Ground-state bootstrap of a circuit of five Josephson junctions on three islands

Superconducting islands 1, 2 and 3 and the ground, 0, are joined by the junctions 1–0, 1–2, 1–3 (flux phase π/2), 2–3 and 3–0. A junction of the default area, 1, has capacitance C and Josephson energy 10, in units of e²/2C. H = 4nᵀc⁻¹n + V, where c is the capacitance matrix in units of C, nⱼ = −i ∂/∂φⱼ counts Cooper pairs, with no cut-off, and
  V = −10 cos φ₁ − 10 cos φ₃ + 10 sin(φ₁ − φ₃) − 10 cos(φ₁ − φ₂) − 10 cos(φ₂ − φ₃).
Bound the ground energy E₀ on both sides.

Bounds, including derived ones, are rounded outwards (lower ones down, upper ones up). Gaps and growth factors come from the printed numbers.

Here c = [3, −1, −1; −1, 2, −1; −1, −1, 3], so the charging energy is 2.5n₁² + 4n₁n₂ + 3n₁n₃ + 4n₂² + 4n₂n₃ + 2.5n₃². The ground state is invariant under (φ₁, φ₂, φ₃) → (−φ₃, −φ₂, −φ₁). For an angle θ, write i[H, θ] = 2κm with [θ, m] = i, and V′ = i[m, V]. The stationarity of m sin tθ is the recursion 2κt⟨m cos tθ m⟩ = ⟨V′ sin tθ⟩ − ½κt³⟨cos tθ⟩. For instance, at t = 1:
  θ = φ₁: κ = 2.5, m = n₁ + 0.8n₂ + 0.6n₃, V′ = 10 sin φ₁ + 6 sin φ₃ + 4 cos(φ₁ − φ₃) + 2 sin(φ₁ − φ₂) + 2 sin(φ₂ − φ₃)
    ⟨m cos θ m⟩ = 1 − 0.25⟨cos φ₁⟩ + 0.2⟨cos φ₂⟩ + 0.4⟨sin φ₃⟩ − ⟨cos 2φ₁⟩ − 0.6⟨cos(φ₁ + φ₃)⟩ + 0.6⟨cos(φ₁ − φ₃)⟩ + 0.4⟨sin(2φ₁ − φ₃)⟩ − 0.2⟨cos(2φ₁ − φ₂)⟩ − 0.2⟨cos(φ₁ + φ₂ − φ₃)⟩ + 0.2⟨cos(φ₁ − φ₂ + φ₃)⟩
  θ = φ₁ − φ₃: κ = 2, m = 0.5n₁ − 0.5n₃, V′ = 5 sin φ₁ − 5 sin φ₃ + 10 cos(φ₁ − φ₃) + 5 sin(φ₁ − φ₂) + 5 sin(φ₂ − φ₃)
    ⟨m cos θ m⟩ = 0.625⟨cos φ₁⟩ + 0.625⟨cos φ₃⟩ − 0.25⟨cos(φ₁ − φ₃)⟩ + 0.625⟨cos(φ₁ − φ₂)⟩ + 0.625⟨cos(φ₂ − φ₃)⟩ − 0.625⟨cos(2φ₁ − φ₃)⟩ − 0.625⟨cos(φ₁ − 2φ₃)⟩ + 1.25⟨sin(2φ₁ − 2φ₃)⟩ − 0.625⟨cos(2φ₁ − φ₂ − φ₃)⟩ − 0.625⟨cos(φ₁ + φ₂ − 2φ₃)⟩

For a real periodic F, H is the local energy ε = (H exp F)/exp F plus a positive form in the operators ∂ⱼ − ∂ⱼF. Take
  F = cos φ₁ + cos φ₃ − 1.1 sin(φ₁ − φ₃) + cos(φ₁ − φ₂) + cos(φ₂ − φ₃)
  ∂₁F = −sin φ₁ − 1.1 cos(φ₁ − φ₃) − sin(φ₁ − φ₂)
  ∂₂F = sin(φ₁ − φ₂) − sin(φ₂ − φ₃)
  ∂₃F = −sin φ₃ + 1.1 cos(φ₁ − φ₃) + sin(φ₂ − φ₃)
  ε = −6.21 − 7.5 cos φ₁ + 1.1 sin φ₁ − cos φ₂ − 7.5 cos φ₃ − 1.1 sin φ₃ + 1.25 cos 2φ₁ + 1.5 cos(φ₁ + φ₃) − 3 cos(φ₁ − φ₃) + 7.8 sin(φ₁ − φ₃) − 7.5 cos(φ₁ − φ₂) + 1.1 sin(φ₁ − φ₂) − 7.5 cos(φ₂ − φ₃) + 1.1 sin(φ₂ − φ₃) + 1.25 cos 2φ₃ − 1.1 sin(2φ₁ − φ₃) + 0.5 cos(2φ₁ − φ₂) + 0.5 cos(φ₁ + φ₂ − φ₃) − 1.1 sin(φ₁ − 2φ₃) − cos(φ₁ − φ₂ + φ₃) + 0.5 cos(φ₁ − φ₂ − φ₃) + 0.5 cos(φ₂ − 2φ₃) − 1.21 cos(2φ₁ − 2φ₃) − 1.1 sin(2φ₁ − φ₂ − φ₃) + 1.25 cos(2φ₁ − 2φ₂) − 1.1 sin(φ₁ + φ₂ − 2φ₃) + 1.5 cos(φ₁ − 2φ₂ + φ₃) + 1.25 cos(2φ₂ − 2φ₃)
A sum of squares proves ε ≥ −33.4, so E₀ ≥ −33.4.

At level L, an operator O combines products of up to L of V's exponentials, and of up to L − 1 with one nⱼ. Every state has ⟨O†O⟩ ≥ 0, and the ground state is stationary and has ⟨O†[H, O]⟩ ≥ 0 too. The least and greatest ⟨H⟩ that they allow bound E₀, by exactly checked semidefinite duals. The gap is from the lower bound to the best trial energy, relative to the zero-point energy, E₀ − min V ≈ 12.2.

L | operators | lower, from ⟨O†O⟩ alone | lower | upper | gap | seconds
1 | 14 | −32.60 | −32.50 | none | 0.051 | 0.07
2 | 78 | −31.893 | −31.8802 | −30.2 | 2.2×10⁻⁴ | 10

Trial states give E₀ ≤ −27.6 (a product state) and E₀ ≤ −31.8775 (all |nⱼ| ≤ 9). With constraints left out at level 2:

restriction | lower | distance from the best trial energy grows by
no exponential multiplies an nⱼ | −31.963 | ×32
⟨O†[H, O]⟩ ≥ 0 only at level 1, stationarity kept | −31.892 | ×5.4
no product of two exponentials | −31.908 | ×11

The constraints bound other means too. The last two columns are uncertified.

mean of | certified at level 2, with ⟨H⟩ ≤ the trial energy | an optimum of ⟨O†O⟩ ≥ 0 at level 1 | product state
cos φ₁ | [0.79146, 0.79182] | 0.79 | 0.82
cos(φ₁ − φ₂) | [0.79146, 0.79182] | 0.79 | 0.68
sin(φ₁ − φ₃) | [−0.60396, −0.60369] | −0.60 | −0.52
n₁² | [1.4250, 1.4273] | 1.25 | 1.01

O = −0.6 cos φ₁ − sin φ₁ + 0.6 cos φ₃ − sin φ₃ − 0.6 cos(φ₁ − φ₂) − sin(φ₁ − φ₂) + 0.6 cos(φ₂ − φ₃) + sin(φ₂ − φ₃) has zero mean, ⟨O[H, O]⟩ ≤ 16.068 and ⟨O²⟩ ≥ 1.966, so E₁ − E₀ ≤ 8.173 (diagonalization gives 7.380). With a flux phase of π on junction 2–3 instead, level 2 and a trial state put E₀ in [−27.1442, −27.1412], higher by at least 4.73. The harmonic approximation min V + ½Σω, with min V ≈ −44.037 and ω ≈ 8.03, 8.63, 8.63, gives −31.392, which is provably too high.